Raising a lower bound with many small moment matrices: one C–O σ bond and one N–O σ bond of the molecule CH₆N₂O (SMILES NCON) with its C–O bond stretched to 1.95 Å

The molecule CH₆N₂O (SMILES NCON, with its heavy atoms numbered from the left), with its C–O bond stretched from 1.44 to 1.95 Å. Bond lengths in Å: O–N4 1.43. We keep 4 electrons in 4 atom-centred combinations of RHF/6-31G* orbitals, and freeze the other 30. They are 1 = sp(O→N4), 2 = sp(N4→O), 3 = p(C→O), 4 = sp(O→C).

Let a_p and b_p remove an up and a down electron from orbital p, and E_pq = a_p†a_q + b_p†b_q. Then H = Σ h_pq E_pq + ½ Σ (pq|rs) (E_pq E_rs − δ_qr E_ps) is defined by these rounded integrals, with h_pq = h_qp and (pq|rs) = (qp|rs) = (rs|pq). Any others are set to zero. That can drop small repulsion integrals, apart from their mean field, which we add to h. With that and the rounding, this H is only a model of the active space. Energies are in millihartree.
h11 = −2421, h22 = −1769, h33 = −1207, h44 = −2300, h12 = −427, h13 = 2, h14 = −165, h23 = −17, h24 = −85, h34 = −214
(11|11) = 977, (11|22) = 513, (11|33) = 296, (11|44) = 761, (22|22) = 869, (22|33) = 224, (22|44) = 398, (33|33) = 638, (33|44) = 362, (44|44) = 849
(12|12) = 15, (14|14) = 64, (24|24) = 3, (34|34) = 11
(11|12) = 7, (11|13) = 8, (11|14) = 33, (11|23) = −4, (11|24) = 8, (11|34) = −4, (22|12) = 18, (22|13) = 6, (22|14) = 26, (22|23) = −11, (22|24) = −7, (22|34) = 6, (33|13) = −3, (33|14) = 4, (33|24) = 8, (33|34) = 5, (44|12) = −9, (44|13) = 3, (44|14) = 35, (44|24) = 12, (44|34) = 8
(12|14) = 6, (12|34) = 2, (13|14) = −2, (13|34) = −2, (14|23) = 2, (14|34) = 2

E₀ is the lowest energy of this finite-basis H for 4 electrons with total spin 0. ⟨H⟩ is linear in the moments γ_pq = ⟨E_pq⟩ and Γ(pq|rs) = ⟨E_pq E_rs⟩ − δ_qr γ_ps, the spin-free one- and two-electron reduced density matrices (RDMs). As H is real, we can take the state to be real, with γ_pq = γ_qp and Γ(pq|rs) = Γ(rs|pq) = Γ(qp|sr). Minimizing ⟨H⟩ over all values of the moments that meet a chosen set of necessary conditions is a semidefinite program, and gives a lower bound (the variational 2-RDM method, or bootstrap).

Our operators are the excitations E_pq, the triplet excitations M_pq = √6 b_p†a_q, the singlet pairs S_pq = b_q a_p + b_p a_q, the triplet pairs T_pq = √6 a_q a_p, the hole pairs S† and T†, and c_p = √2 a_p and c†. The square roots only clear fractions. Averaging a state over all directions of its spin leaves γ and Γ unchanged, so we always do so, for trial states too. Then γ and Γ determine the averages of our operators' products. Normal ordering gives
⟨E_pq†E_rs⟩ = δ_pr γ_qs + Γ(qp|rs)
⟨M_pq†M_rs⟩ = 3δ_pr γ_qs − Γ(qp|rs) − 2Γ(qs|rp)
⟨S_pq†S_rs⟩ = Γ(pr|qs) + Γ(ps|qr)
⟨T_pq†T_rs⟩ = Γ(pr|qs) − Γ(ps|qr)
For holes, add 2δ_pq w_rs + 2δ_rs w_pq − δ_ps w_rq − δ_rq w_ps to each Γ(pq|rs), where w = δ − γ.

The N-representability conditions that we impose are:
- Sum rules, two for the number of electrons and one for the total spin: R = Σ γ_pp − 4, R_pq = Σ_r Γ(pq|rr) − 3γ_pq and V_pq = Σ_r Γ(pr|rq) are zero.
- Box bounds: 0 ≤ γ_pp ≤ 2, 0 ≤ Γ(pp|qq) ≤ 4, and any other γ is within ±1 and Γ within ±2.
- ⟨A†A⟩ ≥ 0 for each single operator A above.
- The square O†O has ⟨O†O⟩ ≥ 0 for every real combination O of the operators in a chosen basis, so that their moment matrix ⟨A†B⟩ is positive semidefinite. It has a block for each type of operator, and the constant 1 counts as type E. Complete blocks give the P (S, T), Q (S†, T†) and G (E, M) conditions.

This H is small enough to diagonalize, so we do that first. To make a trial state, we take the main kets of the exact lowest state, and optimize and round their amplitudes. This trial state, which we don't normalize, gives an upper bound. In its kets, pq creates the singlet pair a_p†b_q† + a_q†b_p†, and pp creates a_p†b_p†.
ψ = 100|12 44⟩ + 84|12 34⟩ + 81|11 44⟩ + 78|11 34⟩ + 77|22 44⟩ + 53|22 34⟩ + 34|11 33⟩ + 31|12 33⟩ + 17|22 33⟩ − 14|13 44⟩ − 14|23 44⟩ − 6|14 22⟩ + 5|14 33⟩ + 5|24 33⟩ + 4|11 24⟩ + 4|14 23⟩ − 3|13 22⟩
Its energy is U ≈ −6170.545, and its correlation energy, counted from the determinant of its most occupied natural orbitals, is 56. The orbitals hold 1.09, 0.90, 0.64 and 1.37 electrons. By the gap we mean U minus the lower bound, and by a gain or loss a rise or fall of the lower bound. We also solve with complete blocks beforehand, and use that bound and E₀ to judge our progress and decide when to stop.

We start with these operators in the basis:
Complete blocks: S†, T†
The bound is then −6427.4.

Small matrices are cheaper than large ones, so instead of enlarging that basis we now choose small sets of operators of one type, and require each set's own moment matrix to be positive semidefinite. Sets may overlap. A step can start a new set, extend one, or merge two, and its cost is the number of new entries below the diagonal. At each step we look for moves that would rule out the current minimizer, and shortlist them by cheap estimates that use ψ. We try each candidate by solving again, and keep the one that gains most for its cost. Those that we show or work through are picked afterwards: the best of each sort of move, and a random sample of the others. Choices are made before rounding, and ties or very near ties are broken arbitrarily. Gains, losses and computed bounds follow from the rounded gaps, so a very small gain or loss shows as zero. Moments, matrix entries, weights and other diagnostics are each rounded from unrounded values, so they can disagree in the last digits, or show as zero when small. Numbers are computed in floating point unless they are called proved. Proved bounds are rounded outwards, and the windows between them come from the printed numbers, as do percentages. By the minimizer we mean the optimal moments, taken near their analytic centre if they aren't unique.

Steps 1 to 5, showing only what we keep:
step | gap | choice | cost | gain
1 | 256.9 | start {S33, S34} | 1 | 120.4
2 | 136.5 | start {S12, S22} | 1 | 32.4
3 | 104.1 | start {E13, E42} | 1 | 14.3
4 | 89.8 | add S24 to {S12, S22} | 2 | 4.8
5 | 85.0 | start {E11, E33, E43} | 3 | 20.7

Step 6. The gap is 64.3. We try 19 candidates, and show 5.
The off-diagonal moments that lower the minimizer's energy most, relative to ψ, are γ14 = 0.068 (0.036 in ψ; coefficient −330 in ⟨H⟩, counting every term with this moment), Γ(14|14) = −0.11 (0.00 in ψ; coefficient 64 in ⟨H⟩), γ34 = 0.880 (0.872 in ψ; coefficient −428 in ⟨H⟩) and γ24 = 0.099 (0.083 in ψ; coefficient −170 in ⟨H⟩).
candidate | a violated O | ⟨O†O⟩ | in ψ | cost | gain
add E21 to {E11, E33, E43} | E33 − 0.9 E11 + 0.6 E43 − 0.4 E21 | −0.20 | 0.11 | 3 | 21.3
add E44 to {E11, E33, E43} | E33 + E43 − 0.8 E11 − 0.6 E44 | −0.36 | 0.28 | 3 | 16.9
start {M12, M21} | M12 + 0.8 M21 | −0.30 | 0.064 | 1 | 2.9
start {M33, M43} | M43 + 0.4 M33 | −0.13 | 0.005 | 1 | 3.7
start {M34, M43} | M43 + 0.4 M34 | −0.18 | 0.037 | 1 | 1.6
We add E21 to {E11, E33, E43}.

The dual solution is a certificate: it writes ⟨H⟩ as the bound plus nonnegative terms, such as weighted squares. A term's slack is its value in ψ, so the slacks add up to the gap and show where the bound, or ψ, falls short. In a tight certificate, an operator's square can therefore have a large weight only if the operator nearly annihilates ψ. A certificate's split into squares isn't unique, so squares that we quote in different places can come from different splits.

Step 7. The gap is 43.0. We try 22 candidates, and show 6.
Slack in each block or other part of the certificate, leaving out any that rounds to zero: E 14.7, S 2.2, S† 21.0, T† 5.1.
Terms with most slack, taking at most one from each block: the square of E33 − 0.86 E11 + 0.68 E43 − 0.39 E21 with weight 126 has 8; the square of S22† + 0.94 S12† + 0.64 S13† + 0.64 S44† + … with weight 47 has 7.
candidate | a violated O | ⟨O†O⟩ | in ψ | cost | gain
merge {S33, S34} and {S12, S22, S24} | S33 + 0.9 S22 − 0.6 S12 − 0.2 S24 | −1.4 | 0.19 | 6 | 6.4
add E24 to {E13, E42} | E13 + 0.9 E42 + 0.6 E24 | −0.36 | 0.32 | 2 | 3.6
add E41 to {E13, E42} | E42 − 0.8 E41 + 0.7 E13 | −0.49 | 0.16 | 2 | 5.4
add S22 to {S33, S34} | S33 + 0.8 S22 − 0.5 S34 | −0.79 | 0.39 | 2 | 3.8
start {M11, M12} | M12 − 0.6 M11 | −0.22 | 0.032 | 1 | 1.0
start {M21, M22} | M21 − 0.8 M22 | −0.29 | 0.034 | 1 | 4.8
We start {M21, M22}.

Step 8. The gap is 38.2. We try 21 candidates, and show 7.
The minimizer has Γ(14|23) = −0.21 (0.01 in ψ; coefficient 4 in ⟨H⟩) and Γ(13|14) = 0.18 (0.00 in ψ; coefficient −4 in ⟨H⟩). For A = M42, B = M13 and C = M41,
⟨A†A⟩ = 3γ22 − 2Γ(22|44) − Γ(24|42) = 0.69
⟨A†B⟩ = −Γ(13|24) − 2Γ(14|23) = 0.70, ⟨B†B⟩ = 3γ33 − 2Γ(11|33) − Γ(13|31) = 0.73
⟨A†C⟩ = 3γ12 − 2Γ(12|44) − Γ(14|42) = 0.93, ⟨B†C⟩ = −3Γ(13|14) = −0.55, ⟨C†C⟩ = 3γ11 − 2Γ(11|44) − Γ(14|41) = 1.34
So O = A − 0.8B − 0.7C has ⟨O†O⟩ = −1.2, against 0.57 in ψ.
candidate | a violated O | ⟨O†O⟩ | in ψ | cost | gain
merge {S33, S34} and {S12, S22, S24} | S33 + 0.9 S22 − 0.6 S12 − 0.3 S24 | −1.6 | 0.22 | 6 | 7.3
add E31 to {E13, E42} | E42 + 0.8 E13 + 0.6 E31 | −0.39 | 0.27 | 2 | 3.3
add S13 to {S12, S22, S24} | S22 + 0.7 S13 − 0.6 S12 | −0.43 | 0.24 | 3 | 6.1
add S23 to {S12, S22, S24} | S22 − 0.9 S23 − 0.7 S12 | −0.53 | 0.17 | 3 | 3.0
add S34 to {S12, S22, S24} | S22 − 0.7 S12 − 0.5 S34 | −0.46 | 0.29 | 3 | 4.6
start {M13, M14, M42} | M13 − 0.8 M42 − 0.6 M14 | −1.1 | 0.61 | 3 | 3.3
start {M13, M41, M42} | M42 − 0.8 M13 − 0.7 M41 | −1.2 | 0.57 | 3 | 3.5
We add S13 to {S12, S22, S24}.

Step 9. The gap is 32.1. We try 21 candidates, and show 8.
Slack by part: E 11.1, M 0.7, S 1.7, S† 15.1, T† 3.5.
The minimizer has Γ(13|23) = 0.24 (0.00 in ψ; coefficient 0 in ⟨H⟩) and Γ(13|13) = −0.19 (0.00 in ψ; coefficient 0 in ⟨H⟩). For A = M32, B = M13 and C = M31,
⟨A†A⟩ = 3γ22 − 2Γ(22|33) − Γ(23|32) = 1.90
⟨A†B⟩ = −3Γ(13|23) = −0.72, ⟨B†B⟩ = 3γ33 − 2Γ(11|33) − Γ(13|31) = 0.85
⟨A†C⟩ = 3γ12 − 2Γ(12|33) − Γ(13|32) = 1.85, ⟨B†C⟩ = −3Γ(13|13) = 0.57, ⟨C†C⟩ = 3γ11 − 2Γ(11|33) − Γ(13|31) = 2.04
So O = A + 0.9B − 0.9C has ⟨O†O⟩ = −1.3, against 0.76 in ψ.
candidate | a violated O | ⟨O†O⟩ | in ψ | cost | gain
merge {S33, S34} and {S12, S13, S22, S24} | S33 + 0.9 S22 − 0.7 S12 − 0.2 S24 + 0.1 S13 | −1.2 | 0.19 | 8 | 2.9
add E14 to {E13, E42} | E13 + 0.8 E42 − 0.6 E14 | −0.39 | 0.23 | 2 | 2.4
add E44 to {E11, E21, E33, E43} | E43 + 0.7 E33 − 0.7 E44 − 0.4 E11 | −0.069 | 0.080 | 4 | 2.7
start {E13, E14, E41} | E13 − 0.6 E14 − 0.6 E41 | −0.18 | 0.18 | 3 | 1.3
start {M13, M24, M42} | M13 − 0.8 M42 + 0.6 M24 | −0.82 | 0.71 | 3 | 1.4
start {M13, M31, M32} | M32 + 0.9 M13 − 0.9 M31 | −1.3 | 0.76 | 3 | 0.5
start {M13, M31, M42} | M42 − 0.8 M13 + 0.6 M31 | −1.0 | 0.69 | 3 | 1.5
start {M33, M43} | M43 + 0.4 M33 | −0.084 | 0.0046 | 1 | 1.3
We start {M33, M43}.

Step 10. The gap is 30.8. We try 22 candidates, and show 5.
candidate | a violated O | ⟨O†O⟩ | in ψ | cost | gain
merge {S33, S34} and {S12, S13, S22, S24} | S33 + 0.9 S22 − 0.7 S12 + 0.2 S13 − 0.1 S24 | −1.5 | 0.18 | 8 | 2.7
add S11 to {S33, S34} | S33 + 0.5 S11 − 0.5 S34 | −0.40 | 0.26 | 2 | 2.2
add S34 to {S12, S13, S22, S24} | S22 − 0.7 S12 − 0.6 S34 | −0.66 | 0.41 | 4 | 2.6
start {M14, M41, M42} | M42 − 0.8 M41 + 0.4 M14 | −0.35 | 0.36 | 3 | 3.6
start {M34, M44} | M44 + 0.9 M34 | −0.10 | 0.049 | 1 | 0.6
We start {M14, M41, M42}.

Step 11. The gap is 27.15. We try 19 candidates, and show 5.
The minimizer has Γ(11|33) = 0.84 (0.74 in ψ) and Γ(11|11) = 0.45 (0.49 in ψ). For A = E11, B = E12 and C = E33,
⟨A†A⟩ = γ11 + Γ(11|11) = 1.549
⟨A†B⟩ = γ12 + Γ(11|12) = 1.489, ⟨B†B⟩ = γ22 + Γ(12|21) = 1.517
⟨A†C⟩ = Γ(11|33) = 0.837, ⟨B†C⟩ = Γ(12|33) = 0.586, ⟨C†C⟩ = γ33 + Γ(33|33) = 0.78
So O = A − 0.8B − 0.5C has ⟨O†O⟩ = −0.036, against 0.074 in ψ.
candidate | a violated O | ⟨O†O⟩ | in ψ | cost | gain
add E12 to {E11, E21, E33, E43} | E11 − 0.7 E12 − 0.5 E33 − 0.2 E43 | −0.050 | 0.046 | 4 | 2.52
add M23 to {M14, M41, M42} | M42 − 0.9 M41 + 0.8 M23 | −1.4 | 0.79 | 3 | 0.75
add S22 to {S33, S34} | S33 + 0.8 S22 − 0.5 S34 | −0.89 | 0.39 | 2 | 0.48
start {M13, M32, M41} | M13 + M41 + 0.9 M32 | −2.0 | 1.0 | 3 | 0.38
start {S11, S12, S33} | S33 + 0.8 S11 − 0.8 S12 | −1.6 | 0.19 | 3 | 0.64
We add E12 to {E11, E21, E33, E43}.

Step 12. The gap is 24.63. We try 20 candidates, and show 5.
candidate | a violated O | ⟨O†O⟩ | in ψ | cost | gain
add S11 to {S33, S34} | S33 + 0.5 S11 − 0.5 S34 | −0.35 | 0.26 | 2 | 0.34
add S44 to {S12, S13, S22, S24} | S22 − 0.7 S12 + 0.3 S44 | −0.11 | 0.16 | 4 | 3.29
start {M11, M12} | M12 − 0.7 M11 | −0.089 | 0.017 | 1 | 0.70
start {M13, M31, M32} | M13 + M32 − 0.9 M31 | −1.9 | 0.91 | 3 | 0.22
start {S12, S22, S33} | S33 + 0.9 S22 − 0.7 S12 | −1.5 | 0.18 | 3 | 0.28
We add S44 to {S12, S13, S22, S24}.

Step 13. The gap is 21.34. We try 20 candidates, and show 7.
Off the diagonal, the energy is lowered most by γ24 = 0.13 (0.08 in ψ; coefficient −170 in ⟨H⟩), Γ(14|44) = −0.01 (0.03 in ψ; coefficient 70 in ⟨H⟩), Γ(11|14) = −0.02 (0.02 in ψ; coefficient 66 in ⟨H⟩) and Γ(14|22) = −0.06 (−0.01 in ψ; coefficient 52 in ⟨H⟩).
The minimizer has Γ(23|23) = −0.27 (0.00 in ψ; coefficient 0 in ⟨H⟩), Γ(13|23) = 0.33 (0.00 in ψ; coefficient 0 in ⟨H⟩), Γ(11|22) = 0.63, Γ(12|21) = 0.61, Γ(12|22) = 0.41, Γ(22|22) = 0.27 and Γ(33|33) = 0.09. For O = S33 + 0.9 S22 − 0.7 S12,
⟨O†O⟩ = 2Γ(33|33) + 1.62Γ(22|22) + 0.49[Γ(11|22) + Γ(12|21)] + 3.6Γ(23|23) − 2.8Γ(13|23) − 2.52Γ(12|22) = 0.18 + 0.44 + 0.61 − 0.97 − 0.92 − 1.03 = −1.69, against 0.18 in ψ.
candidate | a violated O | ⟨O†O⟩ | in ψ | cost | gain
add E22 to {E11, E12, E21, E33, E43} | E12 − 0.9 E11 + 0.9 E22 − 0.4 E21 − 0.4 E43 | −0.081 | 0.037 | 5 | 3.84
add M22 to {M33, M43} | M43 + 0.4 M33 − 0.06 M22 | −0.0060 | 0.0065 | 2 | 0.52
add M34 to {M33, M43} | M33 + M43 − 0.6 M34 | −0.084 | 0.048 | 2 | 0.63
add S11 to {S33, S34} | S33 + 0.6 S11 − 0.5 S34 | −0.49 | 0.37 | 2 | 0.25
add S12 to {S33, S34} | S33 − 0.6 S12 − 0.5 S34 | −0.68 | 0.45 | 2 | 0.21
start {M34, M44} | M44 + 0.9 M34 | −0.10 | 0.049 | 1 | 0.60
start {S12, S22, S33} | S33 + 0.9 S22 − 0.7 S12 | −1.7 | 0.18 | 3 | 0.22
We add E22 to {E11, E12, E21, E33, E43}.

Step 14. The gap is 17.50. We try 18 candidates, and show 5.
Slack by part: E 3.3, M 0.4, S 1.6, S† 9.6, T† 2.6.
candidate | a violated O | ⟨O†O⟩ | in ψ | cost | gain
add E31 to {E13, E42} | E42 + 0.9 E13 + 0.7 E31 | −0.41 | 0.34 | 2 | 0.34
add E41 to {E13, E42} | E41 − E42 − 0.9 E13 | −0.65 | 0.26 | 2 | 1.30
add S11 to {S33, S34} | S33 + 0.6 S11 − 0.5 S34 | −0.62 | 0.37 | 2 | 1.88
start {M13, M41, M42} | M42 − 0.9 M13 − 0.8 M41 | −1.7 | 0.69 | 3 | 0.69
start {S11, S12, S33} | S33 + 0.8 S11 − 0.7 S12 | −1.5 | 0.18 | 3 | 0.93
We add S11 to {S33, S34}.

Step 15. The gap is 15.62. We try 21 candidates, and show 9.
Off the diagonal, the energy is lowered most by Γ(14|14) = −0.08 (0.00 in ψ; coefficient 64 in ⟨H⟩), γ24 = 0.108 (0.083 in ψ; coefficient −170 in ⟨H⟩), γ34 = 0.878 (0.872 in ψ; coefficient −428 in ⟨H⟩) and Γ(11|14) = −0.001 (0.021 in ψ; coefficient 66 in ⟨H⟩).
candidate | a violated O | ⟨O†O⟩ | in ψ | cost | gain
merge {S12, S13, S22, S24, S44} and {S11, S33, S34} | S33 − 0.9 S22 + 0.5 S11 − 0.5 S34 | −0.70 | 0.071 | 15 | 1.92
add the constant to {E11, E12, E21, E22, E33, E43} | E33 + 0.83 E43 − 0.3 E11 − 1.1 | −0.011 | 0.038 | 6 | 2.80
add E44 to {E11, E12, E21, E22, E33, E43} | E43 + 0.8 E33 − 0.6 E11 − 0.5 E44 − 0.16 E21 | −0.030 | 0.068 | 6 | 2.80
add S33 to {S12, S13, S22, S24, S44} | S22 − S33 − 0.7 S12 | −0.76 | 0.19 | 5 | 0.94
start {E23, E32, E41} | E41 + 0.8 E32 − 0.5 E23 | −0.15 | 0.12 | 3 | 0.99
start {E23, E41, E42} | E42 − 0.9 E41 + 0.5 E23 | −0.14 | 0.10 | 3 | 0.75
start {E32, E41} | E41 + 0.7 E32 | −0.020 | 0.028 | 1 | 0.35
start {S12, S22, S33} | S22 − S33 − 0.7 S12 | −0.76 | 0.19 | 3 | 0.74
start {S14, S24} | S14 − 0.9 S24 | −0.057 | 0.049 | 1 | 0.26
We add the constant to {E11, E12, E21, E22, E33, E43}.

Step 16. The gap is 12.82. We try 21 candidates, and show 7.
Terms with most slack: the square of S23† + 0.89 S13† − 0.49 S14† − 0.31 S24† + … with weight 43 has 3.2; the square of E22 + 0.63 E33 + 0.6 E12 − 1.18 + … with weight 162 has 2.0; the square of S22 − 0.67 S12 − 0.14 S24 + 0.08 S13 + … with weight 59 has 0.8.
The minimizer has Γ(12|12) = 0.342 (0.370 in ψ; coefficient 15 in ⟨H⟩), Γ(11|11) = 0.482, Γ(11|12) = 0.536, Γ(11|22) = 0.610, Γ(12|21) = 0.604, Γ(12|22) = 0.414 and Γ(22|22) = 0.288. For O = S12 − 0.7 S22 − 0.6 S11,
⟨O†O⟩ = [Γ(11|22) + Γ(12|21)] + 0.98Γ(22|22) + 0.72Γ(11|11) − 2.8Γ(12|22) − 2.4Γ(11|12) + 1.68Γ(12|12) = 1.214 + 0.282 + 0.347 − 1.159 − 1.286 + 0.575 = −0.027, against 0.0019 in ψ.
candidate | a violated O | ⟨O†O⟩ | in ψ | cost | gain
merge {S12, S13, S22, S24, S44} and {S11, S33, S34} | S33 − 0.8 S22 + 0.5 S11 − 0.5 S34 | −0.54 | 0.046 | 15 | 3.07
add M12 to {M33, M43} | M43 + 0.4 M33 + 0.1 M12 | −0.011 | 0.0075 | 2 | 0.35
add S11 to {S12, S13, S22, S24, S44} | S12 − 0.7 S11 − 0.6 S22 − 0.1 S44 | −0.055 | 0.021 | 5 | 1.48
start {E32, E41} | E41 + 0.7 E32 | −0.0078 | 0.028 | 1 | 0.06
start {E41, E42} | E41 − E42 | −0.014 | 0.026 | 1 | 0.08
start {S12, S22, S33} | S22 − 0.9 S33 − 0.7 S12 | −0.55 | 0.15 | 3 | 0.50
start {S22, S33, S34} | S33 − 0.5 S22 − 0.4 S34 | −0.20 | 0.15 | 3 | 0.55
We add S11 to {S12, S13, S22, S24, S44}.

Step 17. The gap is 11.34. We try 20 candidates, and show 7.
The minimizer has Γ(23|33) = −0.059 (−0.01 in ψ; coefficient 0 in ⟨H⟩), Γ(22|33) = 0.52, Γ(23|32) = −0.33, Γ(23|34) = −0.06, Γ(24|33) = 0.12, Γ(33|33) = 0.086, Γ(33|34) = 0.219, Γ(33|44) = 0.58 and Γ(34|43) = 0.54. For O = S33 + 0.5 S23 − 0.4 S34,
⟨O†O⟩ = 2Γ(33|33) + 0.25[Γ(22|33) + Γ(23|32)] + 0.16[Γ(33|44) + Γ(34|43)] + 2Γ(23|33) − 1.6Γ(33|34) − 0.4[Γ(23|34) + Γ(24|33)] = 0.172 + 0.048 + 0.179 − 0.118 − 0.350 − 0.024 = −0.093, against 0.049 in ψ.
candidate | a violated O | ⟨O†O⟩ | in ψ | cost | gain
merge {S11, S33, S34} and {S11, S12, S13, S22, S24, S44} | S33 − 0.9 S22 + 0.6 S12 − 0.3 S44 + 0.1 S24 − 0.04 S13 | −0.72 | 0.019 | 10 | 1.59
add E41 to {E13, E42} | E41 − 0.9 E42 | −0.030 | 0.032 | 2 | 0.34
add M11 to {M33, M43} | M43 + 0.4 M33 + 0.1 M11 | −0.016 | 0.014 | 2 | 1.08
add M12 to {M33, M43} | M43 + 0.4 M33 + 0.1 M12 | −0.017 | 0.0075 | 2 | 0.74
add S23 to {S11, S33, S34} | S33 + 0.5 S23 − 0.4 S34 | −0.093 | 0.049 | 3 | 0.49
start {M11, M12} | M12 − 0.7 M11 | −0.026 | 0.017 | 1 | 0.14
start {S14, S24} | S14 − 0.9 S24 | −0.057 | 0.049 | 1 | 0.51
We add M11 to {M33, M43}.

Step 18. The gap is 10.26. We try 19 candidates, and show 7.
Slack by part: E 1.7, M 0.7, S 1.6, S† 5.4, T† 0.9.
The minimizer has Γ(11|44) = 1.405 (1.45 in ψ), Γ(14|42) = −0.628 (−0.652 in ψ; coefficient 0 in ⟨H⟩), Γ(14|41) = −0.789 (−0.75 in ψ; coefficient 64 in ⟨H⟩), Γ(12|44) = 1.313, Γ(22|44) = 1.276 and Γ(24|42) = −0.570. For O = S14 − 0.9 S24,
⟨O†O⟩ = [Γ(11|44) + Γ(14|41)] + 0.81[Γ(22|44) + Γ(24|42)] − 1.8[Γ(12|44) + Γ(14|42)] = 0.616 + 0.572 − 1.233 = −0.045, against 0.049 in ψ.
candidate | a violated O | ⟨O†O⟩ | in ψ | cost | gain
merge {S11, S33, S34} and {S11, S12, S13, S22, S24, S44} | S33 − 0.9 S22 + 0.6 S12 − 0.3 S44 + 0.1 S24 − 0.03 S13 | −0.75 | 0.018 | 10 | 1.43
add M23 to {M14, M41, M42} | M23 − M42 + 0.7 M41 + 0.6 M14 | −0.37 | 0.24 | 3 | 0.09
add S22 to {S11, S33, S34} | S33 − 0.5 S22 − 0.4 S34 | −0.24 | 0.15 | 3 | 0.63
start {E23, E32, E41} | E41 + 0.8 E32 − 0.5 E23 | −0.11 | 0.12 | 3 | 0.35
start {S12, S22, S33} | S22 − S33 − 0.7 S12 | −0.64 | 0.19 | 3 | 0.43
start {S14, S24} | S14 − 0.9 S24 | −0.045 | 0.049 | 1 | 0.20
start {S22, S33, S34} | S33 − 0.5 S22 − 0.4 S34 | −0.24 | 0.15 | 3 | 0.49
We add S22 to {S11, S33, S34}.

Step 19, showing only what we keep:
step | gap | choice | cost | gain
19 | 9.63 | start {S12, S22, S23} | 3 | 0.49

We stop here to keep the program small. We end with 8 sets and 53 entries, for which the bound is −6179.69 and the gap is 9.14:
set | loss if removed
E13, E42 | 0.00
1, E11, E12, E21, E22, E33, E43 | 69.7
M21, M22 | 0.00
M14, M41, M42 | 0.00
M11, M33, M43 | 3.08
S11, S12, S13, S22, S24, S44 | 7.96
S11, S22, S33, S34 | 6.38
S12, S22, S23 | 0.49
Merging all the sets of each type would take 100 entries and leave a gap of 7.06.

Completing every block, which gives all of P, Q and G, would leave a gap of 1.807. Adding the T1 and T2 conditions as well, ⟨O†O + OO†⟩ ≥ 0 for every cubic O, would leave 0.313.

For a proof in whole numbers, we take the conditions that we chose, and leave out operators or split blocks wherever that loses little. We then search for whole numbers near their sum-of-squares certificate for 10⟨H⟩, by lattice reduction and simulated annealing, having found nothing good enough for 4⟨H⟩. Each Gram matrix Z below is given by its lower triangle. It is positive semidefinite, since in Gaussian elimination every pivot is positive, and so Σ Z_AB ⟨A†B⟩ ≥ 0.

E22: 2753
1: −2209 1856
E12: 1759 −1404 1132
E21: −1325 1066 −847 640
E11: −1216 990 −786 590 560
E33: 872 −779 555 −427 −413 364
E43: 88 −136 52 −48 −58 98 60
Pivots: 2753, 84, 7.4, 2.1, 0.87, 0.09, 0.10

M43: 880
M33: 342 133
M11: 72 28 6
Pivots: 880, 0.09, 0.11

S12: 455
S22: −406 364
S11: −197 176 86
S13: −5 13 7 72
S24: 49 −51 −25 −59 53
S44: −47 43 21 9 −12 6
Pivots: 455, 1.7, 0.68, 8.7, 0.05, 0.08

S33: 810
S34: −314 122
S22: −11 4 6
S11: 34 −13 −5 5
Pivots: 810, 0.28, 5.6, 0.05

S22: 76
S12: −53 37
S23: −26 18 10
Pivots: 76, 0.04, 0.67

S34†: 1085
S12†: 10 866
S33†: 876 0 728
S14†: 20 90 −10 601
S11†: 3 547 −34 146 430
S22†: −4 549 11 0 290 388
S44†: 113 47 28 156 139 −35 243
S23†: 60 7 29 34 0 0 0 202
S13†: −9 14 −20 180 28 −13 1 153 180
S24†: 29 62 0 172 55 36 92 59 53 117
Pivots: 1085, 866, 21, 560, 32, 1.3, 4.9, 16, 1.6, 0.62

T12†: 2014
T34†: −10 1165
T24†: −282 72 159
T14†: 128 −56 49 60
T13†: 52 −182 −26 16 43
T23†: 31 −158 19 34 30 35
Pivots: 2014, 1165, 115, 6.4, 0.76, 0.07

Sum rules: −6458 R + 3744 R11 − 622 R12 + 132 R13 − 266 R14 + 446 R22 − 202 R23 − 276 R24 − 197 R33 − 212 R34 + 3205 R44 − 443 V11 − 246 V12 − 112 V13 + 342 V14 − 523 V22 + 86 V23 + 196 V24 + 346 V33 − 80 V34 + 542 V44
Subtract the averages of all these from 10⟨H⟩. For example, these coefficients of 10⟨H⟩ split as follows:
γ12: −8540 = −4898 (E) − 5034 (S†) − 474 (T†) + 1866 (sum rules)
γ14: −3300 = −1314 (S†) − 2784 (T†) + 798 (sum rules)
γ24: −1700 = −812 (S†) − 1716 (T†) + 828 (sum rules)
γ34: −4280 = −272 (E) − 4434 (S†) − 210 (T†) + 636 (sum rules)
Γ(12|22): 360 = 868 (E) − 1836 (S) + 2196 (S†) − 868 (sum rules)
Γ(12|44): −180 = 344 (S†) + 98 (T†) − 622 (sum rules)
Γ(14|41): 640 = 601 (S†) − 60 (T†) + 99 (sum rules)
Γ(22|34): 120 = 176 (E) + 118 (S†) + 38 (T†) − 212 (sum rules)
Γ(34|44): 160 = 452 (S†) − 292 (sum rules)
The remainder is −61802 + Γ(22|22) − 2Γ(24|24) − 2Γ(34|34), which by the box bounds is at least −61810.
So E₀ ≥ −61810/10. The computed bound was −6179.69, so this shorter proof gives up 1.31.

With the trial state, we have proved −6181.00 ≤ E₀ ≤ −6170.54, a window of 10.46, or 19% of ψ's correlation energy. Our earlier diagonalization gave E₀ ≈ −6170.85, so the lower bound is off by 10.15 and the upper by 0.31.